Testing the pair occupations of four fermion modes

Let pᵢ = ⟨nᵢ⟩ and pᵢⱼ = ⟨nᵢnⱼ⟩, in percent. Does any state, with any mixture of particle numbers, have these values?
  (a) p₁ = 40, p₂ = 25, p₃ = 50, p₄ = 30, p₁₂ = 0, p₁₃ = 15, p₁₄ = 10, p₂₃ = 5, p₂₄ = 5, p₃₄ = 0
  (b) p₁ = 40, p₂ = 50, p₃ = 55, p₄ = 60, p₁₂ = 5, p₁₃ = 20, p₁₄ = 5, p₂₃ = 35, p₂₄ = 30, p₃₄ = 25
  (c) p₁ = 75, p₂ = 75, p₃ = 20, p₄ = 75, p₁₂ = 55, p₁₃ = 20, p₁₄ = 55, p₂₃ = 20, p₂₄ = 50, p₃₄ = 20
  (d) p₁ = 85, p₂ = 55, p₃ = 50, p₄ = 40, p₁₂ = 55, p₁₃ = 40, p₁₄ = 30, p₂₃ = 25, p₂₄ = 15, p₃₄ = 25

(a) A two-body density matrix must obey the N-representability conditions D, G and Q. Their diagonal parts say that a pair's four outcomes have nonnegative probabilities, pᵢⱼ, pᵢ − pᵢⱼ, pⱼ − pᵢⱼ and 100 − pᵢ − pⱼ + pᵢⱼ:
modes | both | first only | second only | neither
1 2 | 0 | 40 | 25 | 35
1 3 | 15 | 25 | 35 | 25
1 4 | 10 | 30 | 20 | 40
2 3 | 5 | 20 | 45 | 30
2 4 | 5 | 20 | 25 | 50
3 4 | 0 | 50 | 30 | 20
For three modes, the unknown ⟨nᵢnⱼnₖ⟩ cancels between opposite outcomes. All three agree with probability 100 − pᵢ − pⱼ − pₖ + pᵢⱼ + pᵢₖ + pⱼₖ (the T1 condition), and i alone differs with pᵢ − pᵢⱼ − pᵢₖ + pⱼₖ (T2):
modes | agree | each alone differs
1 2 3 | 5 | 30, 35, 30
1 2 4 | 20 | 35, 30, 15
1 3 4 | 5 | 15, 45, 35
2 3 4 | 5 | 15, 50, 30

All pass. But X = n₁ + n₂ + n₃ + n₄ − 1 is a whole number, so X(X − 1)/2 ≥ 0. As n² = n, its mean in percent would be
  100 − p₁ − p₂ − p₃ − p₄ + p₁₂ + p₁₃ + p₁₄ + p₂₃ + p₂₄ + p₃₄ = 100 − 40 − 25 − 50 − 30 + 15 + 10 + 5 + 5 = −10,
so no state has these values.

(b) For pairs:
modes | both | first only | second only | neither
1 2 | 5 | 35 | 45 | 15
1 3 | 20 | 20 | 35 | 25
1 4 | 5 | 35 | 55 | 5
2 3 | 35 | 15 | 20 | 30
2 4 | 30 | 20 | 30 | 20
3 4 | 25 | 30 | 35 | 10
For triples:
modes | agree | each alone differs
1 2 3 | 15 | 50, 30, 5
1 2 4 | −10 | 60, 20, 30
1 3 4 | −5 | 40, 15, 50
2 3 4 | 25 | 10, 25, 40

The negative entry for modes 1, 2 and 4 rules them out. In another form, X = n₁ + n₂ + n₄ − 1 is a whole number, so X(X − 1)/2 ≥ 0. Its mean in percent would be
  100 − p₁ − p₂ − p₄ + p₁₂ + p₁₄ + p₂₄ = 100 − 40 − 50 − 60 + 5 + 5 + 30 = −10,
so no state has these values.

(c) For pairs:
modes | both | first only | second only | neither
1 2 | 55 | 20 | 20 | 5
1 3 | 20 | 55 | 0 | 25
1 4 | 55 | 20 | 20 | 5
2 3 | 20 | 55 | 0 | 25
2 4 | 50 | 25 | 25 | 0
3 4 | 20 | 0 | 55 | 25
For triples:
modes | agree | each alone differs
1 2 3 | 25 | 20, 20, 35
1 2 4 | 35 | 15, 25, 25
1 3 4 | 25 | 20, 35, 20
2 3 4 | 20 | 25, 30, 25

All pass, and a mixture of occupations has these values: 5% 0001, 5% 0100, 15% 0101, 20% 1001, 20% 1100, 15% 1101, 20% 1111.

(d) For pairs:
modes | both | first only | second only | neither
1 2 | 55 | 30 | 0 | 15
1 3 | 40 | 45 | 10 | 5
1 4 | 30 | 55 | 10 | 5
2 3 | 25 | 30 | 25 | 20
2 4 | 15 | 40 | 25 | 20
3 4 | 25 | 25 | 15 | 35
For triples:
modes | agree | each alone differs
1 2 3 | 30 | 15, 15, 40
1 2 4 | 20 | 15, 15, 50
1 3 4 | 20 | 40, 15, 25
2 3 4 | 20 | 40, 15, 25

All pass, and a mixture of occupations has these values: 5% 0000, 10% 0011, 15% 1000, 15% 1011, 15% 1100, 15% 1101, 25% 1110.